Weighted Anderson clusters for a spin-(½, ½, 2) Heisenberg strip with three sites, one square and five hexagons per cell

Each cell n ∈ ℤ has spins aₙ, bₙ and cₙ of lengths ½, ½ and 2 (ħ = 1), and

H = Σₙ [aₙ·bₙ + aₙ·aₙ₊₁ + bₙ·bₙ₊₁ + bₙ·cₙ₊₁ + cₙ·aₙ₊₂].

Bound the ground-state energy per cell, e, by sharing each coupling among its copies in a finite cluster, equally and then optimally.

Gaps and percentage ranges come from the printed, rounded bounds, and the ranges are rounded outwards (lower ends down, upper ends up). A tiny safety margin can put a bound just below a level that is a round number.

If the translates of K add up to H, then e is at least K's lowest level. All bounds are verified and rounded outwards. On the consecutive sites b₁, c₁, a₂, b₂, c₂, a₃ (written b₁…a₃), equal shares give

K = a₂·b₂ + a₂·a₃ + b₁·b₂ + b₁·c₂ + c₁·a₃.

The lowest sectors of K begin at −3.998 for total spin 0 (6 multiplets), −3.984 for 1 (14), −3.952 for 2 (16) and −3.898 for 3 (15). So e ≥ −3.998.

On a₁…a₃, equal shares give

K = (1/2) (a₁·b₁ + a₂·b₂ + a₁·a₂ + a₂·a₃) + b₁·b₂ + b₁·c₂ + c₁·a₃.

The lowest sectors of K begin at −3.872 for total spin ½ (20 multiplets), −3.856 for 3/2 (30), −3.829 for 5/2 (31) and −3.784 for 7/2 (26). So e ≥ −3.872.

The lowest multiplet has ⟨a₁·b₁⟩ = −0.23 and ⟨a₂·b₂⟩ = −0.42; ⟨a₁·a₂⟩ = −0.50 and ⟨a₂·a₃⟩ = −0.20. To first order, moving part of a positive coupling to a copy with a higher mean raises the level. Optimizing and rounding gives

K = a₁·b₁ + a₂·a₃ + b₁·b₂ + b₁·c₂ + c₁·a₃.

The lowest sectors of K begin at −3.75000 for total spin ½, −3.75000 for 3/2, −3.75000 for 5/2, −3.75 for 7/2 and −3.75 for 9/2. So e ≥ −3.75001.

Matrix-product states of bond dimension χ give e ≤ −2.925 (χ = 2), −3.293 (χ = 4), −3.454 (χ = 8), −3.463 (χ = 16), −3.468 (χ = 32) and −3.469 (χ = 48). For 7 of the 11 clusters tried, picked by their results, the table has the lower bound with equal shares, that level's total spin, and the bound with optimized shares. A gap is the distance to −3.469 as a fraction of |e| ≈ 3.469.

cluster | spins | states | equal shares | total spin | gap | optimized | gap | time
b₁…a₃ | 6 | 400 | −3.998 | 0 | 15% | −3.998 | 15% | 0.01 s
c₁…c₃ | 7 | 2000 | −3.696 | degenerate | 6.5% | −3.696 | 6.5% | 0.02 s
a₁…b₃ | 8 | 1600 | −3.940 | 0 | 14% | −3.706 | 6.8% | 0.1 s
b₁…c₃ | 8 | 4000 | −3.681 | 5/2 | 6.1% | −3.650 | 5.2% | 0.1 s
c₁…a₄ | 8 | 4000 | −3.681 | 5/2 | 6.1% | −3.650 | 5.2% | 0.2 s
b₁…a₄ | 9 | 8000 | −3.651 | 3 | 5.2% | −3.595 | 3.6% | 0.3 s
a₁…a₄ | 10 | 16000 | −3.694 | 5/2 | 6.5% | −3.592 | 3.5% | 2 s

So −3.592 ≤ e ≤ −3.469. The lower bound comes from the row a₁…a₄, whose shares are listed below. On b₁…c₃ optimizing gains 0.031. With the rest kept equal, reweighting aₙ·bₙ alone recovers 12% of the unrounded gain; bₙ·bₙ₊₁ alone, 27%; bₙ·cₙ₊₁ alone, 99% (separate gains need not add up).

On a₁…a₄, the rounded shares below, listed from left to right, prove e ≥ −3.592. At the optimum, some state of the lowest level gives all copies of a term one mean. The means are uncertified.

term | copies' means at equal shares | new shares | common mean at the optimum | trial state
aₙ·bₙ | −0.23, −0.22, −0.27 | 0.1, 0.43, 0.47 | −0.263 | −0.222
aₙ·aₙ₊₁ | −0.57, −0.22, −0.19 | −0.03, 0.43, 0.6 | −0.256 | −0.232
bₙ·bₙ₊₁ | −0.22, −0.33 | 0.6, 0.4 | −0.255 | −0.232
bₙ·cₙ₊₁ | −1.44, −1.37 | 0.24, 0.76 | −1.409 | −1.392
cₙ·aₙ₊₂ | −1.42, −1.48 | 0.82, 0.18 | −1.409 | −1.392

The classical energy is −2.75, so fluctuations deepen it by 26.1 to 30.7%. Linear spin-wave theory gives −3.4173, above [−3.592, −3.469].

With coupling J on cₙ·aₙ₊₂, the cluster a₁…a₃ has these rounded best shares. The upper bounds use χ ≤ 16.

J | equal-share bound | shares of aₙ·bₙ | aₙ·aₙ₊₁ | e ≥ | e ≤
0.25 | −2.775 | 0.8, 0.2 | 0.4, 0.6 | −2.734 | −2.507
0.5 | −3.134 | 1, 0 | 0.25, 0.75 | −3.062 | −2.798
1.5 | −4.617 | 1, 0 | 0, 1 | −4.467 | −4.173
2 | −5.364 | 1, 0 | 0, 1 | −5.200 | −4.900